Temple's bound by hand for the lowest Pᵉ level of charges −3, −1, +10 with masses 8, 1, 32

Particles 1, 2 and 3 have charges −3, −1, +10 and masses 8, 1, 32, and move in continuous space. With ħ = 1,
H = p₁²/16 + p₂²/2 + p₃²/64 − 30/r₁ − 10/r₂ + 3/r₁₂,
where r₁ and r₂ are measured from particle 3 and p₃ = −p₁ − p₂.
The Pᵉ sector has L = 1 and even parity. It has no s orbitals, so its continuum starts at E∞ = −720, the 2p energy of the pair (1, 3), whose reduced mass is 6.4. Enclose its lowest level E₁ with a single exponential, relative to the binding energy B = E∞ − E₁.

Bounds are rounded outwards (lower ones down, upper ones up). Gaps and the final percentages come from the printed numbers.

Removing the recoil. Particle 3's kinetic energy and a share of particle 1's attraction form a hydrogenic problem, with no s wave in this sector, so p₃²/64 − 6/r₁ ≥ −32 × 6²/8. That leaves an atom with a fixed centre:
H ≥ H′ = p₁²/16 + p₂²/2 − 24/r₁ − 10/r₂ + 3/r₁₂ − 144

The next level. Removing the positive term 3/r₁₂ lowers the first levels to −732.5 (2p2p), −725.5555… (2p3p) and −723.125 (2p4p). On 2p2p and 2p3p, r₁₂ has the matrix D ≈ [0.50081, −0.17675; −0.17675, 1.2504], and by Cauchy–Schwarz 1/r₁₂ is at least the operator that is D⁻¹ on them and 0 elsewhere (Bazley's projection). Adding 3D⁻¹ to their energies gives [−726.1952, 0.8912; 0.8912, −723.0303], with eigenvalues −726.429 and −722.797. 2p4p and the higher states stay put, so, rounding down, E₂ ≥ −723.13. With no level in between, (H − E₁)(H + 723.13) ≥ 0, which is Temple's E₁ ≥ ⟨H⟩ − σ²/(−723.13 − ⟨H⟩) for a state with ⟨H⟩ < −723.13 and variance σ².

An uncorrelated function. Take φ = A exp(−96r₁ − 2r₂), with wⱼ = xⱼ + iyⱼ, A = w₁z₂ − z₁w₂ and θᵢ the angle at particle i:
Hφ/φ = −722.0625 − 5.875/r₂ + 3/r₁₂ − 6 cos θ₃.
Here ⟨1/r₂⟩ = 1, ⟨1/r₁₂⟩ ≈ 0.99957 and ⟨cos θ₃⟩ = 0, so ⟨H⟩ ≈ −722.06250 − 5.87500 + 2.99871 = −724.93879, which rounds up to −724.9387. Also ⟨1/r₁₂²⟩ ≈ 1.3316, ⟨1/r₂²⟩ = 4/3, ⟨1/(r₂r₁₂)⟩ ≈ 1.3317, ⟨cos² θ₃⟩ = 0.2 and ⟨cos θ₃/r₁₂⟩ ≈ 0.0069194. The covariances of 1/r₂, 1/r₁₂ and cos θ₃ are
[0.33333, 0.33213, 0; 0.33213, 0.33246, 0.0069194; 0, 0.0069194, 0.20000].
Weighted by the coefficients in Hφ/φ, the diagonal gives 11.51 + 2.99 + 7.20 and the cross terms −11.96, so σ² ≈ 9.74. Subtracting 9.74/1.8087 gives −730.33 ≤ E₁ ≤ −724.9387.

A correlated function. Take φ = A exp(−96r₁ − 2.6r₂ − 0.6r₁₂):
Hφ/φ = −723.6881250 − 4.6375/r₂ + 4.35/r₁₂ − 7.2 cos θ₁ − 1.56 cos θ₂ − 7.8 cos θ₃.
Here ⟨1/r₂⟩ ≈ 1.5996687, ⟨1/r₁₂⟩ ≈ 1.5985644, ⟨cos θ₁⟩ ≈ 0.027053425, ⟨cos θ₂⟩ ≈ 0.99889568 and ⟨cos θ₃⟩ ≈ 0.0062430980, so ⟨H⟩ ≈ −723.6881250 − 7.4184636 + 6.9537551 − 0.1947847 − 1.5582773 − 0.0486962 = −725.9545917, which rounds up to −725.95459. The covariances of 1/r₂, 1/r₁₂, cos θ₁, cos θ₂ and cos θ₃ are
[0.85230136, 0.84582044, 0.017621259, −0.0016965729, −1.0603581e-5; 0.84582044, 0.84887339, −4.5770507e-5, −0.0016899880, 0.017621259; 0.017621259, −4.5770507e-5, 0.19992352, −3.5208082e-5, −0.19958058; −0.0016965729, −0.0016899880, −3.5208082e-5, 1.0269673e-5, −3.5345269e-5; −1.0603581e-5, 0.017621259, −0.19958058, −3.5345269e-5, 0.20002322].
Weighted by the coefficients in Hφ/φ, the diagonal gives 18.32994 + 16.06281 + 10.36404 + 0.00002 + 12.16941 and the cross terms −56.56277, so σ² ≈ 0.3635. Subtracting 0.3635/2.82459 gives −726.0833 ≤ E₁ ≤ −725.95459.

For scale, a separate calculation with 111 Hylleraas terms gives −725.9792246 ≤ E₁ ≤ −725.9792198, whose upper end gives B ≈ 5.98. These are several choices of exp(−αr₁ − βr₂ + γr₁₂), some tuned on a coarse grid:
choice | α, β, γ | E₁ ≤ | σ² | E₁ ≥ | gap/B
hydrogenic | 96, 4.8484…, 0 | −724.8667 | 56.2 | −757.3 | 5.4
tuned for ⟨H⟩ at γ = 0 | 96, 3.4, 0 | −725.9457 | 19.7 | −732.95 | 1.2
tuned for Temple at γ = 0 | 96, 2, 0 | −724.9387 | 9.74 | −730.33 | 0.90
tuned for ⟨H⟩ | 96, 2.8, −0.6 | −725.97858 | 0.3343 | −726.0960 | 0.020
tuned for Temple | 96, 2.6, −0.6 | −725.95459 | 0.3635 | −726.0833 | 0.022
exact cusps | 96, 4.8484…, 4/3 | −725.6564 | 186.1 | −799.4 | 12

One more term, ψ = (1 + t f) A exp(−96r₁ − 2.6r₂ − 0.6r₁₂), with t chosen for the lower bound:
f | t | E₁ ≤ | σ² | E₁ ≥ | gap/B
r₁₂ | −0.025 | −725.9599 | 0.329 | −726.0762 | 0.019
r₁₂² | −0.017 | −725.9601 | 0.3236 | −726.0745 | 0.019
r₁r₂ cos θ₃ | 0.026 | −725.9546 | 0.3401 | −726.0751 | 0.020
r₂ | −0.064 | −725.96725 | 0.3135 | −726.0778 | 0.018
r₂² | 0.039 | −725.9391 | 0.396 | −726.0801 | 0.024
The table leaves out f = (r₁ − r₂)², r₁r₂, r₁ and (r₁₂ − r₂), each of which removes under 3% of the lower bound's error. For f = r₁₂², in Lehmann's form, E₁ ≥ −723.13 + ‖(H + 723.13)ψ‖²/⟨ψ|H + 723.13|ψ⟩ ≈ −723.13 − (8.3418 + 14.159t + 92.859t²)/(2.8246 + 3.7897t + 0.82100t²), which at t = −0.017 is at least −726.0745.

Measured from −725.9792198, that function's upper bound is 0.32% of B higher and its lower bound 1.6% lower, against 110% without repulsion. Bazley's small matrix itself gives E₁ ≥ −726.43, which is 7.5% lower.